Low levels of a power plus a logarithm, bounded by tangent power laws

In the continuum in three dimensions, H = −∇² + V(r) (ħ = 1, mass ½), with V(r) = r + ln r. A level (n,ℓ) has n radial nodes and angular momentum ℓ. Bound (0,0), (0,1), (0,2), (1,1), (0,3), (1,2), (2,1), (1,3) and (3,0), with errors relative to each level's kinetic energy.

Bounds are rounded outwards (lower ones down, upper ones up). Errors and gaps come from the printed numbers.

Here V′ = 1/r + 1 is positive, and V″ = −1/r². If V is a convex function of h(r), each tangent c + a h lies below V and bounds every level from below, by min–max. Concavity gives upper bounds. Any contact radius t is valid. The tables round the best t, and give the tangent's a and c, the level in the potential a h, and the bound that results. Errors are measured from the middle of the node count's intervals, in the last table.

For h = −1/r, rV″ + 2V′ = 1/r + 2 is positive, so V is convex in h. Then a = t + t² and c = 1 + 2t + ln(t). The Coulomb levels give E ≥ c − 0.25a²/N², with N = n + ℓ + 1. This is best where t³V′ = t² + t³ equals 2N².
level | N | t | a | c | level of a h | lower | error
(0,0) | 1 | 1 | 2.000 | 3.000 | −1.000 | 2.00 | 50%
(0,1) | 2 | 1.72 | 4.678 | 4.982 | −1.368 | 3.61 | 29%
(0,2) | 3 | 2.3 | 7.590 | 6.433 | −1.600 | 4.83 | 20%
(1,1) | 3 | 2.3 | 7.590 | 6.433 | −1.600 | 4.83 | 54%
(0,3) | 4 | 2.9 | 11.31 | 7.865 | −1.999 | 5.86 | 16%
(1,2) | 4 | 2.9 | 11.31 | 7.865 | −1.999 | 5.86 | 43%
(2,1) | 4 | 2.9 | 11.31 | 7.865 | −1.999 | 5.86 | 66%
(1,3) | 5 | 3.4 | 14.96 | 9.024 | −2.238 | 6.78 | 36%
(3,0) | 4 | 2.9 | 11.31 | 7.865 | −1.999 | 5.86 | 85%

For h = r², rV″ − V′ = −2/r − 1 is negative, so V is concave in h. Then a = 0.5(1 + t)/t² and c = 0.5(t − 1) + ln(t). The oscillator gives E ≤ c + M√a, with M = 4n + 2ℓ + 3. This is best where t³V′ = t² + t³ equals 0.5M².
level | M | t | a | c | level of a h | upper | error
(0,0) | 3 | 1.38 | 0.62487 | 0.512 | 2.371 | 2.89 | 28%
(0,1) | 5 | 2 | 0.3750 | 1.193 | 3.062 | 4.26 | 15%
(0,2) | 7 | 2.6 | 0.2663 | 1.756 | 3.612 | 5.37 | 10%
(1,1) | 9 | 3.1 | 0.2133 | 2.181 | 4.157 | 6.34 | 22%
(0,3) | 9 | 3.1 | 0.2133 | 2.181 | 4.157 | 6.34 | 7.8%
(1,2) | 11 | 3.6 | 0.1775 | 2.581 | 4.634 | 7.22 | 18%
(2,1) | 13 | 4.1 | 0.1517 | 2.961 | 5.063 | 8.03 | 24%
(1,3) | 13 | 4.1 | 0.1517 | 2.961 | 5.063 | 8.03 | 15%
(3,0) | 15 | 4.5 | 0.1358 | 3.254 | 5.528 | 8.79 | 27%

For h = ln r, rV″ + V′ = 1 is positive, so V is convex in h. Then a = 1 + t and c = t − t ln(t). By scaling, E ≥ c + a[ε − ½ ln a], where ε is a node-count bound for −∇² + ln r.
level | ε | t | a | c | level of a h | lower | error
(0,0) | 1.0443 | 1.17 | 2.170 | 0.986 | 1.426 | 2.41 | 14%
(0,1) | 1.6411 | 1.85 | 2.850 | 0.712 | 3.185 | 3.89 | 9.6%
(0,2) | 2.0133 | 2.4 | 3.400 | 0.299 | 4.765 | 5.06 | 7.2%
(1,1) | 2.1509 | 2.7 | 3.700 | 0.018 | 5.538 | 5.55 | 17%
(0,3) | 2.2841 | 3 | 4.000 | −0.296 | 6.364 | 6.06 | 6.0%
(1,2) | 2.3874 | 3.2 | 4.200 | −0.522 | 7.013 | 6.49 | 15%
(2,1) | 2.4909 | 3.5 | 4.500 | −0.885 | 7.825 | 6.94 | 21%
(1,3) | 2.5797 | 3.7 | 4.700 | −1.141 | 8.488 | 7.34 | 13%
(3,0) | 2.5957 | 3.7 | 4.700 | −1.141 | 8.563 | 7.42 | 25%

For h = r, V″ = −1/r² is negative, so V is concave in h. Then a = 1/t + 1 and c = ln(t) − 1. By scaling, E ≤ c + ε a^(2/3), where ε is a node-count bound for −∇² + r.
level | ε | t | a | c | level of a h | upper | error
(0,0) | 2.3382 | 1.29 | 1.775 | −0.745 | 3.428 | 2.69 | 11%
(0,1) | 3.3613 | 1.95 | 1.5128 | −0.3322 | 4.4296 | 4.098 | 4.5%
(0,2) | 4.2482 | 2.5 | 1.4000 | −0.0837 | 5.3165 | 5.233 | 2.6%
(1,1) | 4.8845 | 3 | 1.3333 | 0.099 | 5.917 | 6.02 | 6.3%
(0,3) | 5.051 | 3.1 | 1.32258 | 0.1314 | 6.0859 | 6.218 | 1.7%
(1,2) | 5.6298 | 3.4 | 1.2941 | 0.2238 | 6.6856 | 6.910 | 4.3%
(2,1) | 6.2077 | 3.8 | 1.2632 | 0.335 | 7.254 | 7.59 | 6.0%
(1,3) | 6.3322 | 3.9 | 1.25641 | 0.3610 | 7.3730 | 7.734 | 3.2%
(3,0) | 6.7868 | 4.2 | 1.2381 | 0.4351 | 7.8253 | 8.27 | 7.4%

A validated node count gives the true levels. They are shown with the gap between the best bounds above, the uncertified kinetic energy and mean radius, and the local power 1 + rV″/V′ there:
level | E between | envelope gap | ⟨T⟩ | ⟨r⟩ | power
(0,0) | 2.566 and 2.567 | 25% | 1.14 | 1.29 | 0.56
(0,1) | 4.0320 and 4.0321 | 14% | 1.48 | 1.95 | 0.66
(0,2) | 5.1874 and 5.1875 | 9.8% | 1.77 | 2.54 | 0.72
(1,1) | 5.895 and 5.896 | 24% | 1.98 | 2.95 | 0.75
(0,3) | 6.1826 and 6.1827 | 7.8% | 2.03 | 3.07 | 0.75
(1,2) | 6.8147 and 6.8148 | 19% | 2.22 | 3.45 | 0.78
(2,1) | 7.445 and 7.446 | 27% | 2.42 | 3.83 | 0.79
(1,3) | 7.6560 and 7.6561 | 16% | 2.46 | 3.91 | 0.80
(3,0) | 8.076 and 8.077 | 33% | 2.61 | 4.21 | 0.81

Of the eight steps between these levels in order of energy, the envelopes prove (0,0) < (0,1), (0,1) < (0,2), (0,2) < (1,1), (1,1) < (0,3), (0,3) < (1,2) and (1,2) < (2,1). Convexity in −1/r itself (Baumgartner–Grosse–Martin) puts (1,1) above (0,2), (1,2) above (0,3), (2,1) above (1,2) and (3,0) above (2,1), in fact by 0.71, 0.63, 0.63 and 0.63. Concavity in r² puts (1,1) below (0,3) and (2,1) below (1,3), in fact by 0.29 and 0.21.